Free energy of the two-species Widom–Rowlinson gas on the checkerboard lattice

The infinite checkerboard lattice has sites A and B in each cell (x,y). The bonds are A–A(1,0), A–B, A–B(1,0), A–B(0,−1), A–B(1,−1), B–B(0,1) and their translates, where a bare letter means cell 0. Each site is empty (0, with n = 0) or holds a particle a or b (n = 1). cᵢⱼ is 1 for two particles of different species and otherwise 0. The Boltzmann weight has a factor (1 − cᵢⱼ) for each bond and (1/3)^nᵢ for each site. Z sums these weights on a box of N sites with free boundaries. Bound p = lim (ln Z)/N, which is −βf per site.

Bounds are rounded outwards (lower ones down, upper ones up). Gaps and percentages come from the printed numbers.

Give the states 0, a, b independent probabilities (3/4, 1/4, 0) on every site, which breaks no exclusion. By Gibbs–Bogoliubov, p is at least any state's entropy plus its mean log weight, here 0.5623 + (1/4) ln(1/3), so p ≥ 0.2876.

Order the sites by y, then x, then letter, and write the weight as a product of one factor W per site, which depends on that site and on a few earlier ones, its shield. Summing over the last site turns its W into a number R(shield), and so on backwards, so each site multiplies Z by between min R and max R. Moving a positive factor from some sites in one W to their translates in another leaves p unchanged, and can make R more even. Each site is numbered 0, and its shield 1, 2, … is the first k of its list.
A: A(−1,0), B(1,−1), B(0,−1), B(2,−1), B(−1,0), B(3,−1), B(−2,0), B(4,−1)
B: A, A(−1,0), B(0,−1), B(−1,0), B(−2,0), B(1,−1), B(2,−1), B(−3,0)
Shield states are listed up to permuting the species. States that break an exclusion within the shield cannot occur, and are left out.

With nothing moved, only the sites that interact with site 0 matter.
A: With the exclusion already obeyed on 1–3, W = (1 − c₀₁)(1 − c₀₂)(1 − c₀₃) · (1/3)^n₀, so R(000) = 1 + 2×1/3 = 5/3, R(0ab) = R(ab0) = R(aba) = 1, and otherwise R = 4/3.
B: With the exclusion already obeyed on 1–2, 1–3 and 2–3, W = (1 − c₀₁)(1 − c₀₂)(1 − c₀₃) · (1/3)^n₀, so R(000) = 1 + 2×1/3 = 5/3, and otherwise R = 4/3.
Hence 1 × 4/3 ≤ e^(2p) ≤ 5/3 × 5/3, and 0.143 ≤ p ≤ 0.511.

At k = 3, move factors from 2 of A to 0 of B; 1 of B to 0 of A; 2 of B to 0 of A and 3 of B to 0 of B.
A: With the exclusion already obeyed on 1–3, W = (1 − c₀₁)(1 − c₀₂)(1 − c₀₃) · (1/3)^n₀ · (9/7)^n₂ · (14/15)^(2n₀), so R(000) = 1 + 2×196/675 = 1067/675, R(00a) = R(a00) = R(a0a) = 1 + 196/675 = 871/675, R(0ab) = R(ab0) = R(aba) = 9/7, and otherwise R = 871/525.
B: With the exclusion already obeyed on 1–2, 1–3 and 2–3, W = (1 − c₀₁)(1 − c₀₂)(1 − c₀₃) · (1/3)^n₀ · (7/9)^n₀ · (15/14)^(−n₀ + n₁ + n₂ + n₃), so R(000) = 1 + 2×0.242 = 1.484, R(00a) = R(0a0) = R(a00) = 1.0714 + 0.2593 ≈ 1.331, R(0aa) = R(a0a) = R(aa0) = 1.148 + 0.278 = 1.426, R(aaa) = 1.230 + 0.298 = 1.528.
Hence, rounding outwards, 9/7 × 1.330 ≤ e^(2p) ≤ 871/525 × 1.528, and 0.268 ≤ p ≤ 0.466.

Next, arbitrary moved factors are optimized for each side separately, the lower one by a local search. The upper bound is then the Markov entropy decomposition, which replaces the entropy per site by that of a site given its shield. Gaps are relative to Δ ≈ 0.362, the midpoint of the best bounds.
k | shield states | p ≥ | p ≤ | gap/Δ | time
3 | 19 | 0.346 | 0.381 | 9.7% | 0.2 s
4 | 51 | 0.356 | 0.368 | 3.3% | 0.3 s
5 | 133 | 0.356 | 0.368 | 3.3% | 0.5 s
6 | 367 | 0.3609 | 0.3639 | 0.83% | 0.9 s
7 | 1,099 | 0.3617 | 0.3631 | 0.39% | 6 s
8 | 3,295 | 0.36202 | 0.36271 | 0.19% | 35 s

Adding B(3,−1) for A and B(1,−1) for B at k = 6 divides the gap by 4.0, while adding B(−1,0) for A and B(−2,0) for B at k = 5 doesn't change it to the digits shown. The Bethe approximation, 0.3570, lies 1.4% of Δ below the best lower bound. At k = 6, the upper bound is 0.511 with nothing moved, 0.4374 with one-site factors, 0.3674 with pairs, 0.3641 with triples and 0.3639 with four-site factors, as with all factors.

The local distribution that attains the k = 8 upper bound has, uncertified, ⟨nᵢ⟩ = 0.241, against 0.250 in the product state. With the weight (1/3)^(nᵢ) changed to w^(nᵢ), the bounds on p are these.
w | product state ≥ | k = 6 ≥ | k = 6 ≤
1/8 | 0.117 | 0.17983 | 0.18002
1/5 | 0.182 | 0.25462 | 0.25536
1/4 | 0.223 | 0.2976 | 0.2990
1/3 | 0.287 | 0.3609 | 0.3639
2/5 | 0.336 | 0.4059 | 0.4105
1/2 | 0.405 | 0.4664 | 0.4743
2/3 | 0.510 | 0.554 | 0.570